Ground-state phase diagram of the hard-core lattice gas on the honeycomb lattice

The infinite honeycomb lattice consists of the integer points (x, y) with x − y not divisible by 3, with metric R² = x² + xy + y². Each site has an occupation n = 0 or 1, and H = Σ V nᵢnⱼ − Σ μ nᵢ, counting each pair once, with couplings labelled by symmetry class. No two particles may form a pair of class 1, 2, 3 or 4.

class | R² | example | pairs per site
1 | 1 | (1,0) to (0,1) | 3/2
2 | 3 | (2,0) to (0,1) | 3
3 | 4 | (−1,0) to (1,0) | 3/2
4 | 7 | (−2,0) to (0,1) | 3
5 | 9 | (−2,0) to (1,0) | 3
6 | 12 | (−2,0) to (0,2) | 3
7 | 13 | (4,0) to (0,1) | 3

Bound the ground-state energy per site, E₀, for all real V₅, V₆, V₇ and μ.

With spatial averages θ = ⟨n⟩ and P = ⟨nᵢnⱼ⟩, the energy per site is E = −μθ + 3V₅P₅ + 3V₆P₆ + 3V₇P₇. An inequality that holds in every state of a small cluster can be averaged over all the cluster's symmetry images. That makes it a linear constraint on these moments in any configuration, periodic or not. Below, a, b, c, … are the values on a cluster's sites, in order, and brackets give the classes of their pairs.

On the 5-site cluster a (1,−1), b (1,0), c (4,0), d (0,1), e (0,2) [ab, ad, ae, bd, be, de excluded; bc in class 5; ce in 6; ac, cd in 7], the integer N = a+b−c+d+e has ⟨N⟩ = 3θ and ⟨N²⟩ = 5θ − 2P₅ − 2P₆ − 4P₇, so N(N−1) ≥ 0 gives L₁ = θ − P₅ − P₆ − 2P₇ ≥ 0.
On the 10-site cluster a (0,−1), b (1,−1), c (−1,0), d (1,0), e (2,0), f (−1,1), g (0,1), k (2,1), l (0,2), m (1,2) [ab, ac, ad, ae, af, ag, bc, bd, be, bf, bg, bk, bl, cd, cf, cg, cl, de, df, dg, dk, dl, dm, ef, eg, ek, el, em, fg, fl, fm, gk, gl, gm, kl, km, lm excluded; al, bm, ce, fk in 5; ak, cm in 6; am, ck in 7], N = a+b+c+d+e+f+g+k+l+m has ⟨N⟩ = 10θ and ⟨N²⟩ = 10θ + 8P₅ + 4P₆ + 4P₇, so (N−1)(N−2) ≥ 0 gives L₂ = 1 − 10θ + 4P₅ + 2P₆ + 2P₇ ≥ 0.
On a (2,−2), b (0,−1), c (1,−1), d (3,−1), e (−1,0), f (1,0), g (2,0), k (−1,1), l (0,1), m (2,1), o (0,2), p (1,2) [50 pairs excluded; ak, am, bd, bo, cp, do, eg, km in 5; ao, bm, dk, ep in 6; ap, bp, de, em in 7], N = a+b+c+d+e+f+g+k+l+m+o+p has ⟨N⟩ = 12θ and ⟨N²⟩ = 12θ + 16P₅ + 8P₆ + 8P₇, so (N−1)(N−2) ≥ 0 gives L₃ = 1 − 12θ + 8P₅ + 4P₆ + 4P₇ ≥ 0.
On a (2,−2), b (3,−2), c (0,−1), d (1,−1), e (3,−1), f (−1,0), g (1,0), k (2,0), l (−1,1), m (0,1), o (2,1), p (0,2), r (1,2) [57 pairs excluded; al, ao, bm, ce, cp, dr, ep, fk, lo in 5; ap, bf, br, co, el, fr in 6; ar, bl, bp, cr, ef, fo in 7], N = a+b+c+d+e+f+g+k+l+m+o+p+r has ⟨N⟩ = 13θ and ⟨N²⟩ = 13θ + 18P₅ + 12P₆ + 12P₇, so (N−1)(N−2) ≥ 0 gives L₄ = 1 − 13θ + 9P₅ + 6P₆ + 6P₇ ≥ 0.
On a (2,−2), b (3,−2), c (0,−1), d (1,−1), e (3,−1), f (4,−1), g (−1,0), k (1,0), l (2,0), m (4,0), o (−1,1), p (0,1), r (2,1), s (3,1), t (0,2), u (1,2), v (3,2), w (1,3), β (2,3), add these lines, whose means follow the arrows:
  −(a + b + d + f + g + m + o + s + w + β) − 2(e + k + l + p + r + t + u) → −24θ
  2et + ar + bp + du + fu + gl + km + kw + lβ + or + ps → 12P₅
  am + at + bg + bu + eo + ew + fp + fβ + gu + mt + ow + pβ → 12P₆
  as + au + bo + bt + dm + eg + eβ + ft + fw + gr + kβ + mp → 12P₇
  gw + oβ − (cs + dv) → 0, in a further class 9, with R² = 19
Over 150 allowed states the least sum is −2, so L₅ = 1 − 12θ + 6P₅ + 6P₆ + 6P₇ ≥ 0.
On the sites of L₅, add:
  −(a + b + c + d + f + m + o + s + v + w) − 2(e + k + l + p + r + t + u) → −24θ
  2et + ao + ar + bp + bs + ce + ct + df + du + ev + fu + km + kw + mw + or + ps + tv → 18P₅
  at + bu + cr + eo + ew + fp + kv + mt + ow → 9P₆
  au + bt + cu + ft + mp + pv → 6P₇
  cw + ov − (dβ + gs) → 0, in a further class 10, with R² = 21
Over 150 allowed states the least sum is −2, so L₆ = 2 − 24θ + 18P₅ + 9P₆ + 6P₇ ≥ 0.
On a (2,−2), b (3,−2), c (0,−1), d (1,−1), e (3,−1), f (4,−1), g (−1,0), k (1,0), l (2,0), m (4,0), o (−1,1), p (0,1), r (2,1), s (3,1), t (−2,2), u (0,2), v (1,2), w (3,2), β (−1,3), γ (1,3), add:
  8(a + b) + g + m − 6(d + e + k + l + o + p + r + s + u + v + β + γ) → −54θ
  8(tv + uw) + 6(dv + eu + kγ + lβ + or + ps) + 2(cu + fv) − (gl + km) → 54P₅
  6(ds + dβ + eo + eγ + oγ + sβ) − (gv + mu) − 8(au + bv) → 18P₆
  −(dm + eg + gr + mp) − 8(as + av + bo + bu) → −36P₇
  6(dγ + eβ + os) − 2cf − 8(at + bw) → 0, in a further class 8, with R² = 16
  8(ow + st) + 2(cγ + fβ) − (cm + fg + gs + mo) − 8(aw + bt) → 0, in class 10
  2tw − 2gm → 0, in a further class 11, with R² = 25
Over 201 allowed states the least sum is −6, so L₇ = 1 − 9θ + 9P₅ + 3P₆ − 6P₇ ≥ 0.
On a (2,−2), b (3,−2), c (0,−1), d (1,−1), e (3,−1), f (4,−1), g (−1,0), k (1,0), l (2,0), m (4,0), o (−1,1), p (0,1), r (2,1), s (3,1), t (−2,2), u (0,2), v (1,2), w (3,2), β (−2,3), γ (−1,3), ζ (1,3), η (2,3), κ (−1,4), ξ (0,4), add:
  −3(a + b + c + f + g + m + t + w + β + η + κ + ξ) − 4(d + e + o + s + γ + ζ) − 8(k + l + p + r + u + v) → −108θ
  4(dv + eu + kζ + lγ + or + ps) + 3(ar + bp + cu + fv + gl + km + kβ + lη + pξ + rκ + tv + uw) + 2(ao + bs + ce + df + dt + ew + gγ + mζ + oκ + sξ + βζ + γη) → 84P₅
  3(au + bv + cr + fp + gv + kw + kκ + lt + lξ + mu + pη + rβ) + 2(am + bg + cβ + ds + dγ + eo + eζ + fη + oζ + sγ + tξ + wκ) → 60P₆
  3(as + av + bo + bu + cv + cγ + dm + dβ + eg + eη + fu + fζ + gr + kη + kξ + lβ + lκ + mp + oξ + pw + rt + sκ + tζ + wγ) → 72P₇
  aw + aβ + bt + bη + cm + cκ + fg + fξ + gξ + mκ + tη + wβ − (aζ + bγ + cζ + dη + dξ + eβ + eκ + fγ + gs + mo + ow + st) → 0, in class 10
Over 433 allowed states the least sum is −8, so L₈ = 2 − 27θ + 21P₅ + 15P₆ + 18P₇ ≥ 0.
On a cluster of 24 sites, optimized weights (not listed), checked on all 433 allowed states, give L₉ = 2 − 27θ + 23P₅ + 14P₆ + 18P₇ ≥ 0.

These, with the obvious P₅ ≥ 0, P₆ ≥ 0 and P₇ ≥ 0, enclose a polytope with 14 vertices. As E is linear, its least value at a vertex bounds E₀ from below.

vertex | k with Lₖ = 0 | θ | P₅ | P₆ | P₇ | E
I | 1 | 0 | 0 | 0 | 0 | 0
II | 1, 2, 5 | 1/6 | 1/6 | 0 | 0 | (3V₅ − μ)/6
III | 2, 3, 4, 5 | 1/8 | 1/24 | 1/24 | 0 | (V₅ + V₆ − μ)/8
IV | 1, 2, 3 | 1/8 | 0 | 1/8 | 0 | (3V₆ − μ)/8
V | 4, 5, 8 | 1/10 | 1/30 | 0 | 0 | (V₅ − μ)/10
VI | 1, 2, 3, 4, 5, 6, 7 | 1/8 | 1/24 | 0 | 1/24 | (V₅ + V₇ − μ)/8
VII | 3, 4, 6 | 1/10 | 0 | 1/30 | 1/60 | (2V₆ + V₇ − 2μ)/20
VIII | 4, 6, 7 | 1/11 | 0 | 0 | 1/33 | (V₇ − μ)/11
IX | 1, 7 | 1/12 | 0 | 0 | 1/24 | (3V₇ − 2μ)/24
X | 4, 8, 9 | 1/12 | 0 | 0 | 1/72 | (V₇ − 2μ)/24
XI | 8, 9 | 2/27 | 0 | 0 | 0 | −2μ/27
XII | 4, 8, 9 | 3/32 | 1/96 | 1/48 | 0 | (V₅ + 2V₆ − 3μ)/32
XIII | 1, 3, 6, 7 | 1/9 | 0 | 1/18 | 1/36 | (6V₆ + 3V₇ − 4μ)/36
XIV | 3, 4, 9 | 1/10 | 0 | 1/20 | 0 | (3V₆ − 2μ)/20

Periodic structures realize these:
I: the empty lattice.
II: particles only at (1,0), with periods (3,0), (0,3) (6-site √3×√3 cell).
III: particles only where 4x − y ≡ 2 mod 12 (8-site cell).
IV: particles only at (1,0), with periods (2,2), (−2,4) (8-site 2×2 cell).
V: particles only where 4x − y ≡ 1 mod 15 (10-site cell).
VI: particles only where 7x − y ≡ 1, 5 mod 24 (16-site cell).
VII: particles only where 7x − y ≡ 1, 5 mod 30 (20-site cell).
VIII: particles only where 4x − y ≡ 1, 17 mod 33 (22-site cell).
IX: particles only where 2x + 7y ≡ 1, 14 mod 36 (24-site cell).
X: particles only where 4x − y ≡ 1, 17 mod 36 (24-site cell).
XI: particles only at (4,−3), (0,1), (5,1), (0,5), with periods (9,0), (0,9) (54-site 3√3×3√3 cell).
XII: particles only at (−1,−3), (−3,1), (0,1), (5,1), (0,5), (3,5), with periods (−4,8), (10,4) (64-site cell).

No structure was found for XIII or XIV, so the bounds do not meet everywhere. At μ = 156, V₅ = 41, V₆ = 24, V₇ = 29, for example, XIV and XII give −12 ≤ E₀ ≤ −379/32, a gap of 1.3% of the range of the realized vertices' energies, −379/32 to 0. A realized vertex is a ground state wherever no adjacent vertex (in brackets) is lower, for example:
X: 12V₅ ≥ 5V₇ + 2μ (V), 13V₇ ≥ 2μ (VIII), 2μ ≥ 9V₇ (XI), 3V₅ + 6V₆ ≥ 4V₇ + μ (XII), 18V₆ ≥ 5V₇ + 2μ (XIV).
XI: μ ≥ 0 (I), 27V₅ ≥ 7μ (V), 9V₇ ≥ 2μ (X), 27V₅ + 54V₆ ≥ 17μ (XII), 81V₆ ≥ 14μ (XIV).
XII: 11V₅ ≥ 10V₆ + μ (V), 4V₇ + μ ≥ 3V₅ + 6V₆ (X), 17μ ≥ 27V₅ + 54V₆ (XI), 14V₆ ≥ 5V₅ + μ (XIV).

The last table starts from the box in which each moment has its own range, and admits the Lₖ by cluster size. It counts the region's vertices and those that a structure realizes. The searches whose results were kept took 1 s, with candidate clusters and inequalities already listed.

inequalities | vertices | realized | relative volume
none | 16 | 1 | 246000
up to 5 sites | 5 | 1 | 5120
up to 10 sites | 5 | 3 | 1.18
up to 12 sites | 7 | 4 | 1.05
up to 13 sites | 9 | 5 | 1.03
up to 19 sites | 12 | 8 | 1.005
up to 20 sites | 12 | 9 | 1.0005
up to 24 sites | 14 | 12 | 1.0000